The first electron miniband of an InAs/InP superlattice with five layers in 16.7 nm

At zero in-plane momentum, an electron's envelope u(z) has H = −(d/dz) p (d/dz) + V, with p = (38.1/m) meV nm² for a relative mass m. These model layers repeat without end:

layer | material | d (nm) | V (meV) | m
1 | InP | 1.2 | 600 | 0.08
2 | InAs | 5 | 0 | 0.023
3 | InP | 2 | 600 | 0.08
4 | InAs | 6 | 0 | 0.023
5 | InAs0.5P0.5 | 2.5 | 300 | 0.05

Enclose miniband 1 for all Bloch vectors, in meV.

All bounds are rounded outwards (lower ones down, upper ones up). Widths, gaps and percentages come from the printed bounds.

A free (Neumann) cut lets u jump, so it can only lower the levels. A hard (Dirichlet) one forces u = 0, and can only raise them. Neither leaves any dependence on the Bloch vector. Cutting all five interfaces leaves boxes with levels V + p(jπ/d)², from j = 0 if free and j = 1 if hard. Here p ≈ 476.25, 1656.5, 476.25, 1656.5, 762.0 and pπ²/d² ≈ 3264, 654.0, 1175, 454.1, 1203. Rounded outwards, the free levels start 0, 0 and the hard ones 455, 654.

Cutting through the middles of layers 1 and 3 leaves two wells.

between layers | lowest free levels ≥ | lowest hard levels ≤
1 and 3 | 108.1 | 208.4
3 and 1 | 101.5, 423.6 | 125.6, 548.5

Sorted, these put miniband 1 in [101.5, 125.6] and miniband 2 above 108.1, which doesn't separate them.

Each level is certified by a count. A layer's solution with end values u and w gives ⟨H − E⟩ = a(u² + w²) − 2buw, where q = √(|E − V|/p), a = pq cot qd and b = pq/sin qd (hyperbolic if E < V). Adding these forms gives an exact Schur complement, a cyclic matrix in which neighbouring interfaces couple by −b (the last by +b if u is antiperiodic). So the levels below E number Σ ⌊qd/π⌋, over layers with E > V, plus that matrix's negative pivots (Wittrick–Williams).

By Floquet theory the bottom of miniband 1 is the first periodic level. At E = 105.3, with p and q unrounded in the later columns:

layer | E − V | q | qd | a | b
1 | −494.7 | 1.0192 | 1.223 | 577.47 | 312.84
2 | 105.3 | 0.2521 | 1.261 | 133.86 | 438.58
3 | −494.7 | 1.0192 | 2.038 | 502.14 | 128.62
4 | 105.3 | 0.2521 | 1.513 | 24.27 | 418.35
5 | −194.7 | 0.5055 | 1.264 | 452.04 | 236.60

From the interface before layer 1, the diagonal is 1029.51, 711.33, 636.00, 526.41, 476.31 and the corner entry −236.60. These rounded entries have pivots 1030, 616, 324, 475, 0.63, of the same signs as the exact ones, so the count is 0 + 0 = 0 and the bottom is above 105.3.

The top of miniband 1 is the first antiperiodic level. At E = 112.7:

layer | E − V | q | qd | a | b
1 | −487.3 | 1.0115 | 1.214 | 574.99 | 313.91
2 | 112.7 | 0.2608 | 1.304 | 118.01 | 447.90
3 | −487.3 | 1.0115 | 2.023 | 498.89 | 129.69
4 | 112.7 | 0.2608 | 1.565 | 2.50 | 432.08
5 | −187.3 | 0.4958 | 1.239 | 446.93 | 238.79

From the interface before layer 1, the diagonal is 1021.92, 693.00, 616.90, 501.39, 449.43 and the corner entry 238.79. These rounded entries have pivots 1022, 597, 281, 441, −0.75, of the same signs as the exact ones, so the count is 0 + 1 = 1 and the top is below 112.7.

Bisecting on the same count gives the levels for each choice of cut:

cut at | bottom ≥ | top ≤ | excess over the last row's width | time
every interface | 0 | 455 | 6150% | –
every barrier | 101.5 | 125.6 | 231% | 0.1 s
middle of layer 1 only | 104.06 | 112.88 | 21% | 78 ms on average
middle of layer 2 only | 105.09 | 113.10 | 10% | –
middle of layer 3 only | 101.9 | 121.9 | 175% | –
middle of layer 4 only | 102.3 | 147.6 | 522% | –
middle of layer 5 only | 91.2 | 129.7 | 429% | –
no cut | 105.35 | 112.63 | – | 54 ms

The free cut in layer 3 loses about 3.5 at the bottom. Adding γu² just after it and subtracting γu² just before it changes nothing in the uncut crystal, but makes the bound 104.30 at γ = 87, 105.34 at γ = 170 and 83.19 at γ = 350 meV nm. These γ are chosen from the uncut crystal's edge state, as about half, once and twice its p(du/dz)/u ≈ 173 there.

With no cut, the bottom is also at most 105.36 and the top at least 112.62, so the width lies in [7.26, 7.28]. Miniband 2 starts in [147.98, 147.99], so the gap above lies in [35.35, 35.37].